Interstitial ordering on the triangular lattice, with a hard core, V₄ and V₅

The infinite triangular lattice consists of the integer points (x, y), with metric R² = x² + xy + y². Each site has an occupation n = 0 or 1, and H = Σ V nᵢnⱼ, counting each pair once, with couplings labelled by symmetry class. No two particles may form a pair of class 1, 2 or 3. The particles model guest atoms in one gallery of a layered host, ignoring any lower symmetry of the host.

class | R² | example | pairs per site
1 | 1 | (0,0) to (1,0) | 3
2 | 3 | (0,0) to (1,1) | 3
3 | 4 | (0,0) to (2,0) | 3
4 | 7 | (0,0) to (2,1) | 6
5 | 9 | (0,0) to (3,0) | 3

Bound the least energy per site E₀ at each filling θ from 0 to close packing, for (V₄, V₅) = (5, 2), (5, 4) and (4, 1).

With spatial averages θ = ⟨n⟩ and P = ⟨nᵢnⱼ⟩, the energy per site is E = 6V₄P₄ + 3V₅P₅. An inequality that holds in every state of a small cluster can be averaged over all the cluster's symmetry images. That makes it a linear constraint on these moments in any configuration, periodic or not. Below, a, b, c, … are the values on a cluster's sites, in order, and brackets give the classes of their pairs. Coexisting domains of two structures attain the chord between their points (θ, E). Kanamori's method proves a chord to be E₀ by writing E minus the chord as a sum of nonnegative terms.

For (5, 2), E = 30P₄ + 6P₅. A search of periodic cells suggests these structures, with moments (θ, P₄, P₅):
I: the empty lattice; (0, 0, 0); E = 0
II: particles only at (0,0), with periods (2,2), (−2,4) (12-site 2√3×2√3 cell); (1/12, 0, 0); E = 0
III: particles only at (0,0), with periods (3,0), (0,3) (9-site 3×3 cell); (1/9, 0, 1/9); E = 2/3
IV: particles only where 2x − y ≡ 0 mod 8 (8-site cell); (1/8, 1/24, 0); E = 5/4
V: particles only where 2x − y ≡ 0 mod 7 (7-site √7×√7 cell); (1/7, 1/14, 0); E = 15/7

Chord I–II is exact, as E = 30P₄ + 6P₅ ≥ 0.
On the 12-site cluster a (0,−1), b (1,−1), c (2,−1), d (−1,0), e (0,0), f (1,0), g (2,0), k (−1,1), l (0,1), m (1,1), o (−1,2), p (0,2) [51 pairs excluded; ag, am, ao, bo, bp, cd, ck, cp, dm, dp, gk, go in class 4; ap, co, dg in 5], the integer N = a+b+c+d+e+f+g+k+l+m+o+p has ⟨N⟩ = 12θ and ⟨N²⟩ = 12θ + 24P₄ + 6P₅, so (N−1)(N−2) ≥ 0 gives L₁ = 1 − 12θ + 12P₄ + 3P₅ ≥ 0.
Chord II–III is exact, as E − (24θ − 2) = 2L₁ + 6P₄ ≥ 0.
On the 10-site cluster a (1,−1), b (2,−1), c (0,0), d (1,0), e (2,0), f (0,1), g (1,1), k (2,1), l (0,2), m (1,2) [ab, ac, ad, ae, af, ag, bc, bd, be, bf, bg, bk, cd, ce, cf, cg, cl, de, df, dg, dk, dl, dm, ef, eg, ek, el, em, fg, fk, fl, fm, gk, gl, gm, kl, km, lm excluded; ak, al, bl, bm, ck, cm in 4; am in 5], N = a+b+c+d+e+f+g+k+l+m has ⟨N⟩ = 10θ and ⟨N²⟩ = 10θ + 12P₄ + 2P₅, so (N−1)(N−2) ≥ 0 gives L₂ = 1 − 10θ + 6P₄ + P₅ ≥ 0.
Chord III–IV is exact, as E − (42θ − 4) = L₁ + 3L₂ ≥ 0.
Chord IV–V is exact, as E − (50θ − 5) = 5L₂ + P₅ ≥ 0.
On a (1,−1), b (0,0), c (3,0), d (0,1) [ab, ad, bd excluded; ac, cd in 4; bc in 5], N = a+b−c+d has ⟨N⟩ = 2θ and ⟨N²⟩ = 4θ − 4P₄ − 2P₅, so N(N−1) ≥ 0 gives L₃ = θ − 2P₄ − P₅ ≥ 0.
Also 1/7 − θ = (1/7)L₂ + (3/7)L₃ + (2/7)P₅, so V is close-packed.

So at chemical potential μ the ground state has θ = 1/12 for 0 < μ < 24, θ = 1/9 for 24 < μ < 42 and θ = 1/8 for 42 < μ < 50. A linear program at fixed θ also bounds E₀, starting from the range that the one-site moment leaves each term alone (Fréchet's inequalities). The table gives its bound at the θ of II, III, IV and V as larger clusters are admitted, and the worst gap there, relative to |E| = 15/7 of V.

θ | 1/12 | 1/9 | 1/8 | 1/7 | gap
each term alone (Fréchet) | 0 | 0 | 0 | 0 | 100%
plus L on ≤ 4 sites | 0 | 0 | 0 | 0 | 100%
plus L on ≤ 10 sites | 0 | 5/9 | 5/4 | 15/7 | 5.2%
plus L on ≤ 12 sites | 0 | 2/3 | 5/4 | 15/7 | 0

For (5, 4), E = 30P₄ + 12P₅. The candidates are:
I: θ = 0, E = 0
II: θ = 1/12, E = 0
IV: θ = 1/8, E = 5/4
V: θ = 1/7, E = 15/7

Chord I–II is exact, as E = 30P₄ + 12P₅ ≥ 0.
Chord II–IV is exact, as E − (30θ − 5/2) = (5/2)L₁ + (9/2)P₅ ≥ 0.
Chord IV–V is exact, as E − (50θ − 5) = 5L₂ + 7P₅ ≥ 0.
So θ = 1/12 for 0 < μ < 30 and θ = 1/8 for 30 < μ < 50. At θ = 1/7 the linear program's bound, with Fréchet's inequalities always kept, drops from 15/7 to 25/14 without L₂. No other single L matters there.

For (4, 1), E = 24P₄ + 3P₅. The candidates are:
I: θ = 0, E = 0
II: θ = 1/12, E = 0
III: θ = 1/9, E = 1/3
V: θ = 1/7, E = 12/7

Chord I–II is exact, as E = 24P₄ + 3P₅ ≥ 0.
Chord II–III is exact, as E − (12θ − 1) = L₁ + 12P₄ ≥ 0.
Chord III–V is exact, as E − ((87/2)θ − 9/2) = (9/2)L₂ + (3/2)L₃ ≥ 0.
So θ = 1/12 for 0 < μ < 12 and θ = 1/9 for 12 < μ < 87/2. At θ = 1/7 the linear program's bound drops from 12/7 to 9/7 without L₂ and 11/7 without L₃. No other single L matters there.

The searches whose results were kept took 0.06 s, with candidate clusters and inequalities already listed.